Ising chain, with J₁, J₃, J₄ and h

An infinite chain has spins σ = ±1. The energy is the sum over i of w = J₁σᵢ₋₁σᵢ + J₃σᵢ₋₃σᵢ + J₄σᵢ₋₄σᵢ − hσᵢ. Bound the least energy per site, E₀, over all sequences, for (J₁, J₃, J₄, h) = (3, 1, 3, 10), (2, 3, 2, 6) and (5, 4, −2, 11).

A sequence is a walk v → v′ on 16 states, the last four symbols, and w(x) is the cost of appending x. For any function u, u(v′) − u(v) telescopes, so E₀ ≥ min [w + u(v′) − u(v)] over all steps. Any cycle's mean cost is an upper bound, and the best u reaches the minimum mean cycle.

For (3, 1, 3, 10), no step is cheaper than appending + to −−+−, so E₀ ≥ −3 − 1 − 3 − 10 = −17. Let fₖ(v) = min [w + fₖ₋₁(v′)], with f₀ = 0, be the least cost of k steps from v.

v | w(+) | w(−) | f₁ | f₂ | f₃ | f₄ | f₅ | f₆
++++ | −3 | 3 | −3 | −6 | −9 | −14 | −23 | −28
+++− | −9 | 9 | −9 | −12 | −17 | −26 | −31 | −40
++−+ | −3 | 3 | −3 | −8 | −17 | −22 | −31 | −34
++−− | −9 | 9 | −9 | −14 | −25 | −34 | −37 | −44
+−++ | −5 | 5 | −5 | −14 | −17 | −20 | −27 | −32
+−+− | −11 | 11 | −11 | −20 | −25 | −34 | −37 | −40
+−−+ | −5 | 5 | −5 | −16 | −25 | −28 | −35 | −38
+−−− | −11 | 11 | −11 | −22 | −33 | −42 | −45 | −48
−+++ | −9 | 9 | −9 | −12 | −15 | −18 | −23 | −32
−++− | −15 | 15 | −15 | −18 | −23 | −32 | −37 | −46
−+−+ | −9 | 9 | −9 | −14 | −23 | −26 | −29 | −36
−+−− | −15 | 15 | −15 | −20 | −31 | −40 | −43 | −50
−−++ | −11 | 11 | −11 | −20 | −23 | −26 | −29 | −34
−−+− | −17 | 17 | −17 | −26 | −31 | −40 | −43 | −46
−−−+ | −11 | 11 | −11 | −22 | −31 | −34 | −37 | −40
−−−− | −17 | 17 | −17 | −28 | −39 | −48 | −51 | −54

Cutting the walk into free pieces of k steps gives E₀ ≥ min fₖ/k = −17, −14, −13, −12, −51/5, −9. Karp's algorithm finds the cycle (++−+−), which gives E₀ ≤ −27/5, leaving gaps of 52%, 38%, 34%, 29%, 21%, 16%. Gaps are relative to the full range of the energy per site, from the minimum to the maximum mean cycle, 112/5. Take u = min [fₖ + (27/5)k] over k = 0 to 6. Then no excess Δ = w + u(v′) − u(v) + 27/5 is negative:

v | u | Δ(+) | Δ(−)
++++ | 0 | 12/5 | 4/5
+++− | −38/5 | 0 | 48/5
++−+ | −4 | 16/5 | 0
++−− | −62/5 | 0 | 32/5
+−++ | −16/5 | 0 | 0
+−+− | −62/5 | 0 | 52/5
+−−+ | −44/5 | 0 | 4/5
+−−− | −102/5 | 0 | 52/5
−+++ | −18/5 | 0 | 52/5
−++− | −68/5 | 0 | 108/5
−+−+ | −34/5 | 0 | 44/5
−+−− | −92/5 | 0 | 92/5
−−++ | −46/5 | 0 | 12
−−+− | −92/5 | 0 | 112/5
−−−+ | −74/5 | 0 | 64/5
−−−− | −132/5 | 0 | 112/5

Δ vanishes along +−+− → −+−+ → +−++ → −++− → ++−+ → +−+−, which repeats (++−+−), so E₀ = (J₃ − 3J₁ − 3J₄ − h)/5 = −27/5. No other cycle ties. A cheapest fault, …(++−+−) ++++−+− (++−+−)…, pays 4/5 on ++++ → +++−. Now vary h ≥ 0 alone. As E₀ is concave, certificates at the crossings and limits (not shown) prove the whole table.

a ground state | E₀ | range
(++−+−−+−) | −4 | 0 ≤ h ≤ 3
(++−+−) | (−17 − h)/5 | 3 ≤ h ≤ 21/2
(++++−+−) | (−7 − 3h)/7 | 21/2 ≤ h ≤ 14
(+) | 7 − h | h ≥ 14

For (2, 3, 2, 6), no step is cheaper than appending + to −−+−, so E₀ ≥ −2 − 3 − 2 − 6 = −13.

v | w(+) | w(−) | f₁ | f₂ | f₃ | f₄ | f₅ | f₆
++++ | 1 | −1 | −1 | −4 | −5 | −14 | −17 | −22
+++− | −3 | 3 | −3 | −4 | −13 | −16 | −21 | −24
++−+ | 1 | −1 | −1 | −10 | −13 | −18 | −21 | −24
++−− | −3 | 3 | −3 | −8 | −17 | −24 | −27 | −28
+−++ | −5 | 5 | −5 | −8 | −9 | −12 | −15 | −22
+−+− | −9 | 9 | −9 | −12 | −17 | −20 | −23 | −26
+−−+ | −5 | 5 | −5 | −14 | −17 | −18 | −21 | −24
+−−− | −9 | 9 | −9 | −18 | −27 | −30 | −31 | −34
−+++ | −3 | 3 | −3 | −4 | −7 | −10 | −17 | −20
−++− | −7 | 7 | −7 | −8 | −17 | −20 | −25 | −28
−+−+ | −3 | 3 | −3 | −8 | −11 | −14 | −17 | −20
−+−− | −7 | 7 | −7 | −12 | −21 | −24 | −25 | −28
−−++ | −9 | 9 | −9 | −12 | −13 | −16 | −19 | −26
−−+− | −13 | 13 | −13 | −16 | −21 | −24 | −27 | −30
−−−+ | −9 | 9 | −9 | −18 | −21 | −22 | −25 | −28
−−−− | −13 | 13 | −13 | −22 | −31 | −34 | −35 | −38

So E₀ ≥ min fₖ/k = −13, −11, −31/3, −17/2, −7, −19/3. Karp's algorithm finds the cycle (++++−+−), which gives E₀ ≤ −25/7, leaving gaps of 57%, 45%, 41%, 30%, 21%, 17%. Gaps are relative to the full range, 116/7. Take u = min [fₖ + (25/7)k] over k = 0 to 6. Then no excess Δ = w + u(v′) − u(v) + 25/7 is negative:

v | u | Δ(+) | Δ(−)
++++ | −4/7 | 32/7 | 0
+++− | −22/7 | 0 | 0
++−+ | −26/7 | 48/7 | 0
++−− | −68/7 | 24/7 | 0
+−++ | −10/7 | 0 | 20/7
+−+− | −44/7 | 0 | 60/7
+−−+ | −48/7 | 0 | 36/7
+−−− | −114/7 | 0 | 60/7
−+++ | 0 | 0 | 24/7
−++− | −50/7 | 0 | 8
−+−+ | −6/7 | 0 | 8/7
−+−− | −72/7 | 0 | 32/7
−−++ | −38/7 | 0 | 76/7
−−+− | −72/7 | 0 | 116/7
−−−+ | −76/7 | 0 | 92/7
−−−− | −142/7 | 0 | 116/7

Δ vanishes along +−+− → −+−+ → +−++ → −+++ → ++++ → +++− → ++−+ → +−+−, which repeats (++++−+−), so E₀ = (−J₁ − J₃ − J₄ − 3h)/7 = −25/7. Other cycles, such as (++++−−−), have no excess either. In all, 12 steps on 11 states lie on such cycles. The largest eigenvalue of their adjacency matrix is the root 1.1041 of x⁷ − 2, whose logarithm, 0.099, is the residual entropy per site. Now vary h ≥ 0 alone.

a ground state | E₀ | range
(+−) | −3 | 0 ≤ h ≤ 2
(++++−−−) | (−19 − h)/7 | 2 ≤ h ≤ 6
(++++−+−) | (−7 − 3h)/7 | 6 ≤ h ≤ 14
(+) | 7 − h | h ≥ 14

For (5, 4, −2, 11), no step is cheaper than appending + to +−+−, so E₀ ≥ −5 − 4 − 2 − 11 = −22.

v | w(+) | w(−) | f₁ | f₂ | f₃ | f₄
++++ | −4 | 4 | −4 | −10 | −14 | −28
+++− | −14 | 14 | −14 | −18 | −32 | −32
++−+ | −4 | 4 | −4 | −18 | −18 | −40
++−− | −14 | 14 | −14 | −26 | −34 | −34
+−++ | −12 | 12 | −12 | −12 | −26 | −30
+−+− | −22 | 22 | −22 | −22 | −44 | −44
+−−+ | −12 | 12 | −12 | −20 | −20 | −34
+−−− | −22 | 22 | −22 | −30 | −38 | −38
−+++ | 0 | 0 | 0 | −14 | −18 | −32
−++− | −10 | 10 | −10 | −14 | −28 | −28
−+−+ | 0 | 0 | 0 | −22 | −22 | −44
−+−− | −10 | 10 | −10 | −22 | −30 | −30
−−++ | −8 | 8 | −8 | −8 | −22 | −26
−−+− | −18 | 18 | −18 | −18 | −40 | −40
−−−+ | −8 | 8 | −8 | −16 | −16 | −32
−−−− | −18 | 18 | −18 | −26 | −34 | −34

So E₀ ≥ min fₖ/k = −22, −15, −44/3, −11. Karp's algorithm finds the cycle (+−), which gives E₀ ≤ −11, leaving gaps of 38%, 14%, 13%, 0. Gaps are relative to the full range, 29. Take u = min [fₖ + 11k] over k = 0 to 4. Then no excess Δ = w + u(v′) − u(v) + 11 is negative:

v | u | Δ(+) | Δ(−)
++++ | 0 | 7 | 12
+++− | −3 | 0 | 24
++−+ | 0 | 6 | 4
++−− | −4 | 0 | 18
+−++ | −1 | 0 | 24
+−+− | −11 | 0 | 44
+−−+ | −1 | 0 | 17
+−−− | −11 | 0 | 37
−+++ | 0 | 11 | 8
−++− | 0 | 1 | 17
−+−+ | 0 | 10 | 0
−+−− | 0 | 0 | 10
−−++ | 0 | 3 | 19
−−+− | −7 | 0 | 36
−−−+ | 0 | 3 | 12
−−−− | −7 | 0 | 29

Δ vanishes along +−+− → −+−+ → +−+−, which repeats (+−), so E₀ = J₄ − J₁ − J₃ = −11. No other cycle ties. A cheapest fault, …(+−) +++−+− (+−)…, pays 10 on −+−+ → +−++, 8 on −+++ → +++− and 4 on ++−+ → +−+−, or 22 in all. Now vary J₄ alone.

a ground state | E₀ | range
(+−) | J₄ − 9 | J₄ ≤ 21/8
(++++−+−) | (−42 − J₄)/7 | 21/8 ≤ J₄ ≤ 7/2
(++−+−) | (−22 − 3J₄)/5 | 7/2 ≤ J₄ ≤ 39/4
(++−+−−+−) | (−1 − 2J₄)/2 | J₄ ≥ 39/4